Weighted clusters for the spin-1/2 Heisenberg model in a field on a modulated body-centred cubic lattice, J = (0.6, 1, 0.5, 0.8), h = 1.2

Spins 1/2 sit on an infinite body-centred cubic lattice with a periodic pattern of couplings. Its 3D cell has four sites (A1, A2, B1, B2), and B1(−1,−1,0) is B1 shifted by (−1,−1,0) cells. Each cell's 16 bonds form four symmetry classes:
class 1, J₁ = 0.6: A1–B1(−1,−1,0), A1–B2(−1,0,1), A2–B1, A2–B2 (making chains)
class 2, J₂ = 1: A1–B1, A1–B2, A2–B1(−1,0,−1), A2–B2(−1,1,0) (making chains)
class 3, J₃ = 0.5: A1–B1(0,−1,0), A1–B2(0,0,1), A2–B1(−1,0,0), A2–B2(−1,0,0) (making chains)
class 4, J₄ = 0.8: A1–B1(−1,0,0), A1–B2(−1,0,0), A2–B1(0,0,−1), A2–B2(0,1,0) (making chains)
H = Σ J Sᵢ·Sⱼ − h Σ Sᶻᵢ counts each bond once, with h = 1.2 and ħ = 1. Bound the ground-state energy per site, e.

Bounds are rounded outwards (lower ones down, upper ones up). Gaps and percentages come from the printed numbers.

Let c₁, c₂, c₃, c₄ be the means of ⟨S·S⟩ over each class and m(A), m(B) those of ⟨Sᶻ⟩ over each letter's sites. Then e = 0.6 c₁ + c₂ + 0.5 c₃ + 0.8 c₄ − 0.6 m(A) − 0.6 m(B). Let each bond take the field (6/29)|J| from an A site and (6/29)|J| from a B site. One bond splits by its total Sᶻ, with levels −0.45, 0.15, 3/116, 159/580 in class 1; −0.75, 0.25, 5/116, 53/116 in class 2; −0.375, 0.125, 5/232, 53/232 in class 3; −0.6, 0.2, 1/29, 53/145 in class 4. Term by term, e ≥ −0.45 − 0.75 − 0.375 − 0.6 = −2.1750.

Any state bounds e from above. These repeat a unit along the given cell vectors, perhaps with commuting or disjoint gates on top, so that interval arithmetic can evaluate them on the infinite lattice.
optimized unit | repeated by | e ≤
four unentangled spins | (1,0,0) (0,1,0) (0,0,1) | −0.7870
four spins with 16 commuting gates exp(−iθSᶻSᶻ), one a bond, in local axes | (1,0,0) (0,1,0) (0,0,1) | −0.8822
one 16-site cluster | (2,0,0) (1,1,1) (0,1,−1) | −0.8452
one 16-site cluster joined by four 4-site gates | (2,0,0) (0,1,1) (0,1,−1) | −0.8710

For Anderson's cluster bound, spread one cell's total couplings, 2.4 for c₁, 4 for c₂, 2 for c₃, 3.2 for c₄, −2.4 for m(A) and −2.4 for m(B), over the matching terms in a cluster, to make an operator W. Averaged over its symmetry copies, ⟨W⟩ = 4e in the ground state, so e ≥ λ/4 for its lowest eigenvalue λ. The weights can be tuned, and other terms added with weights that cancel over equivalent places, since neither changes that average. These are six of 50 clusters tried with tuned weights, each the best trade-off of bound and simplicity in its size range, except V, picked as a weaker contrast:
I, A1 with four of its eight neighbours and one further site: A1, B1(−1,−1,0), B2(−1,0,1), A2(0,−1,1), B1(0,−1,0), B2(0,0,1)
II, A1 with six of its eight neighbours and one further site: A1, B1(−1,−1,0), B2(−1,0,1), A2(0,−1,1), B1(0,−1,0), B2(0,0,1), B1, B2
III, A1 with its eight neighbours and one further site: A1, B1(−1,−1,0), B2(−1,0,1), A2(0,−1,1), B1(0,−1,0), B2(0,0,1), B1(−1,0,0), B2(−1,0,0), B1, B2
IV, A1 with its eight neighbours and three further sites: A1, B1(−1,−1,0), B2(−1,0,1), A2(0,−1,1), B1(0,−1,0), B2(0,0,1), B1(−1,0,0), B2(−1,0,0), B1, B2, A2(0,−1,0), A2(0,0,1)
V, a square with eight of its 22 neighbours: A1, B1, A2(1,0,0), B2, A1(1,0,0), A2, B1(0,0,−1), B2(0,1,0), B1(1,0,0), B2(1,0,0), A1(1,1,0), A1(1,0,−1)
VI, B1 with its eight neighbours and five further sites: B1, A1, A2(1,0,1), B2(0,0,1), A1(1,0,0), A2(0,0,1), A1(0,1,0), A2(1,0,0), A2, A1(1,1,0), B1(1,0,0), B1(−1,0,0), B2, B2(0,1,1)

The table has certified lower bounds on e, with the number of free weights in brackets. The gap is from a row's best bound to the best trial state's energy, relative to that energy's magnitude, 0.8822.
cluster | sites | bonds by class | equal weights | tuned weights | added pair terms | added three-site terms | gap | seconds
I | 6 | 2+2+2+2 | −1.1839 | −1.1791 (2) | −1.1790 (4) | none free | 34% | 0.3
II | 8 | 2+4+2+2 | −1.1247 | −1.1025 (4) | −1.1023 (10) | −1.1021 (13) | 25% | 0.6
III | 10 | 2+4+2+4 | −1.0584 | −0.9987 (6) | −0.9982 (26) | −0.9981 (64) | 13% | 3
IV | 12 | 4+6+4+6 | −1.0723 | −0.9915 (11) | −0.9903 (39) | −0.9902 (109) | 12% | 48
V | 12 | 6+6+4+6 | −1.0826 | −1.0411 (13) | −1.0353 (35) | −1.0306 (69) | 17% | 9
VI | 14 | 8+6+8+6 | −1.0649 | −0.9795 (16) | −0.9760 (50) | not run | 11% | 28
On VI, tuned weights close 47% of the gap from −1.0649 and added pair terms 1.9%. The 10 sites of III beat the 12 of V by 0.0325.

Number the sites of IV from 1 to 12. Each row's terms share its weight evenly.
for | terms | equal weight | mean in a ground state of that W | tuned weight
c₁ | 1–2, 1–3 | 1.2 | −0.303 | 2.455
c₁ | 5–11, 6–12 | 1.2 | −0.363 | −0.055
c₂ | 1–9, 1–10 | 4/3 | −0.316 | 3.577
c₂ | 2–4, 3–4 | 4/3 | −0.382 | 0.159
c₂ | 7–12, 8–11 | 4/3 | −0.414 | 0.264
c₃ | 1–5, 1–6 | 1 | −0.283 | 2.048
c₃ | 2–11, 3–12 | 1 | −0.308 | −0.048
c₄ | 1–7, 1–8 | 16/15 | −0.278 | 2.987
c₄ | 4–5, 4–6 | 16/15 | −0.322 | 0.007
c₄ | 9–12, 10–11 | 16/15 | −0.335 | 0.206
m(A) | 1 | −0.6 | −0.213 | −2.16
m(A) | 4 | −0.6 | −0.120 | −0.07
m(A) | 11, 12 | −1.2 | −0.136 | −0.17
m(B) | 2, 3 | −0.6 | 0.290 | −0.469
m(B) | 5, 6 | −0.6 | 0.305 | −0.255
m(B) | 7, 8 | −0.6 | 0.338 | −0.753
m(B) | 9, 10 | −0.6 | 0.369 | −0.923
Equal weights let c₂ be −0.414 on 7–12 but −0.316 on the equivalent 1–9. Tuning gives these two terms the weights 0.13 and 1.8, and both means become −0.341 in a mixture of the tuned W's lowest states. For total Sᶻ = 0, 1, 2, 3, 4, W's lowest levels are −3.8342, −3.9141, −3.9659, −3.9658, −3.9384, and no other sector goes below the least of them. With these rounded weights, interval Cholesky factorization proves W ≥ −3.9660, so e ≥ −0.9915.

The best lower bound is the table's entry for VI with added pair terms, whose certificate isn't printed. So −0.9760 ≤ e ≤ −0.8822, which is 0.0952 to 0.1890 below the unentangled state's −0.7870. Diagonalizing 16 sites with periods (2,0,0) (0,1,1) (0,1,−1) gives an uncertified −0.9438.
uncertified mean | optimum of cluster VI | best trial state | difference × coefficient in e
c₁ | −0.2950 | −0.2493 | 0.0274
c₂ | −0.3259 | −0.2911 | 0.0348
c₃ | −0.2722 | −0.2404 | 0.0159
c₄ | −0.3021 | −0.2687 | 0.0267
m(A) | 0.2615 | 0.0887 | 0.1037
m(B) | −0.1027 | 0.0887 | −0.1148
The last column adds up to 0.0937, which differs from cluster VI's gap of 0.0938 owing to rounding.

Retuning cluster IV, without added terms, at other values of h gives these bounds, beside some of its uncertified means:
h | e ≥ | m(A) | m(B)
0.45 | −0.9392 | −0.28 | 0.39
0.7 | −0.9540 | −0.25 | 0.38
0.95 | −0.9713 | −0.22 | 0.37
1.45 | −1.0151 | −0.13 | 0.33
1.7 | −1.0424 | −0.08 | 0.32
2.2 | −1.1094 | 0.01 | 0.29
Used as a trial state at another h, the original ground state has energy e + (−0.5 m(A) − 0.5 m(B))(h − 1.2), which can't be below that row's bound. Since e ≤ −0.8822, h = 2.2 gives 0.5 m(A) + 0.5 m(B) ≤ (−1.1094 + 0.8822)/(−1) ≤ 0.228 and h = 0.45 gives 0.5 m(A) + 0.5 m(B) ≥ (−0.9392 + 0.8822)/0.75 ≥ −0.076.